Moment bounds for a linear bridge between formally t₂g⁴ and t₂g⁵ ions

The cluster has eight orbitals and 13 electrons, with model parameters in eV:
- ion A: orbitals xz, yz and xy at ε = −3.5, with yz raised by 0.5; U = 3, J = 0.5
- ligand L: orbitals x and y at ε = 0; no interaction
- ion B: orbitals xz, yz and xy at ε = −4, with yz raised by 0.5; U = 3, J = 0.5
Each atom has Σ εᵢnᵢ + U Σ nᵢ↑nᵢ↓, plus Kanamori's (U − 5J/2)nᵢnⱼ − 2J Sᵢ·Sⱼ + J(c†ᵢ↑c†ᵢ↓cⱼ↓cⱼ↑ + h.c.) for each pair of its orbitals. The hopping −t Σσ (c†ᵢσ cⱼσ + h.c.) has t = 0.6 for A(xz)–L(x), A(yz)–L(y), B(xz)–L(x) and B(yz)–L(y).

E(S) is this finite model's lowest energy with total spin S, measured from −1.5 eV, the rounded minimum without hopping. Do high-degree operators on single atoms or bilinears between atoms give the better lower bound?

Bounds are rounded outwards (lower ones down, upper ones up). Gaps and percentages come from the printed numbers, and those marked ≤ are rounded up.

Writing n(s) for n electrons with spin s, the interacting atoms have these lowest energies at and near their fillings:
- A: 3(1/2) at −4.207; 3(3/2) at −5.5; 4(0) at −1.281; 4(1) at −2; 5(1/2) at 3
- B: 4(0) at −3.281; 4(1) at −4; 5(1/2) at 0.5; 6(0) at 7

Without hopping, a lowest state has 4(1) on A, 4(0) on L and 5(1/2) on B, at −2 + 0.5. With it, numerical eigenvectors give E(1/2) ≤ −0.2003 and E(3/2) ≤ −0.1989. For certified lower bounds we minimize ⟨H⟩ over symmetric moments that make ⟨X†Y⟩ positive semidefinite for X and Y in one list for the whole cluster, in a state annihilated by Σnᵢ − 13, by the total Sᶻ − S and S⁺, and by operators that lead to an impossible sector. The list always has 1, c, c† and the bilinears within each atom.

One route adds the bilinears between atoms, which gives the D, Q and G conditions. The other makes each interacting atom's density matrix positive, and adds the spin-½ parts of its cubic operators c†cc and quintic ones c†c†ccc, with adjoints, in which just one orbital, a hopping one, appears an odd number of times. For example, with A's orbitals numbered in order, the commutator of c₁↑ with that atom's energy is −3.5c₁↑ + 3n₁↓c₁↑ + 1.5n₂↑c₁↑ + 2n₂↓c₁↑ − 0.5S⁻₂c₁↓ + 0.5c†₁↓c₂↓c₂↑ + 1.5n₃↑c₁↑ + 2n₃↓c₁↑ − 0.5S⁻₃c₁↓ + 0.5c†₁↓c₃↓c₃↑. Sets that were too large or didn't converge for S = 1/2 are left out.

constraints | moments for each S | seconds | E(1/2) ≥ | E(3/2) ≥ | gap/|E(1/2)|
atomic density matrices | 378, 378 | 1.4 | −0.329 | −0.2148 | 64%
those + cubic | 686, 686 | 3.1 | −0.2241 | −0.1991 | 12%
those + cubic + quintic | 3498, 3498 | 238 | −0.2191 | −0.1991 | 9.4%
DQG | 678, 678 | 2.2 | −0.2295 | −0.1990 | 15%
DQG + atomic density matrices | 798, 798 | 7.6 | −0.2015 | −0.1990 | 0.60%

For the doublet, which hopping takes down to −0.200 eV, DQG leaves 1.6 times the gap that the atomic route does. The trial states put the quartet 1.4 meV above the doublet, and the table proves at least 1.3 meV. These are some uncertified optimal moments for S = 1/2, each rounded on its own, where a hop is Σσ (c†c + h.c.).

mean of | first row | with cubic | DQG | last row | trial state, symmetrized
electrons in A(xz) | 1.091 | 1.062 | 1.130 | 1.026 | 1.022
electrons in A(yz) | 1.000 | 1.010 | 1.059 | 1.014 | 1.014
electrons in A(xy) | 2.000 | 2.000 | 2.000 | 2.000 | 2.000
electrons in L(x) | 1.982 | 1.982 | 1.985 | 1.984 | 1.984
electrons in L(y) | 1.951 | 1.972 | 1.979 | 1.978 | 1.978
electrons in B(xz) | 1.975 | 1.967 | 1.861 | 1.990 | 1.993
electrons in B(yz) | 1.000 | 1.007 | 0.988 | 1.008 | 1.007
electrons in B(xy) | 2.000 | 2.000 | 1.998 | 2.000 | 2.000
spin squared on A | 1.880 | 1.906 | 1.735 | 1.948 | 1.954
spin squared on B | 0.781 | 0.778 | 0.833 | 0.750 | 0.747
hop A(xz)–L(x) | 0.254 | 0.262 | 0.213 | 0.248 | 0.247
hop A(yz)–L(y) | 0.414 | 0.244 | 0.212 | 0.231 | 0.228
hop L(x)–B(xz) | 0.042 | 0.048 | 0.046 | 0.020 | 0.018
hop L(y)–B(yz) | 0.415 | 0.247 | 0.213 | 0.201 | 0.199
spin product of A and B | −0.944 | −0.957 | −0.906 | −0.972 | −0.973

Scaling every hopping changes the comparison as follows.

S | factor | E(S) ≤ | with cubic | gap | DQG | gap
1/2 | 0.25 | −0.01208 | −0.01285 | 6.4% | −0.0441 | 265%
1/2 | 0.5 | −0.0486 | −0.0525 | 8.0% | −0.0801 | 65%
1/2 | 2 | −0.8825 | −1.024 | 16% | −0.9180 | 4.0%
1/2 | 4 | −3.8985 | −4.152 | 6.5% | −3.9120 | 0.35%
3/2 | 0.25 | −0.012078 | −0.012079 | ≤0.01% | −0.0292 | 142%
3/2 | 0.5 | −0.048618 | −0.048623 | ≤0.02% | −0.0590 | 21%
3/2 | 2 | −0.82988 | −0.8331 | 0.39% | −0.82992 | ≤0.01%
3/2 | 4 | −3.05749 | −3.0761 | 0.61% | −3.05750 | ≤0.01%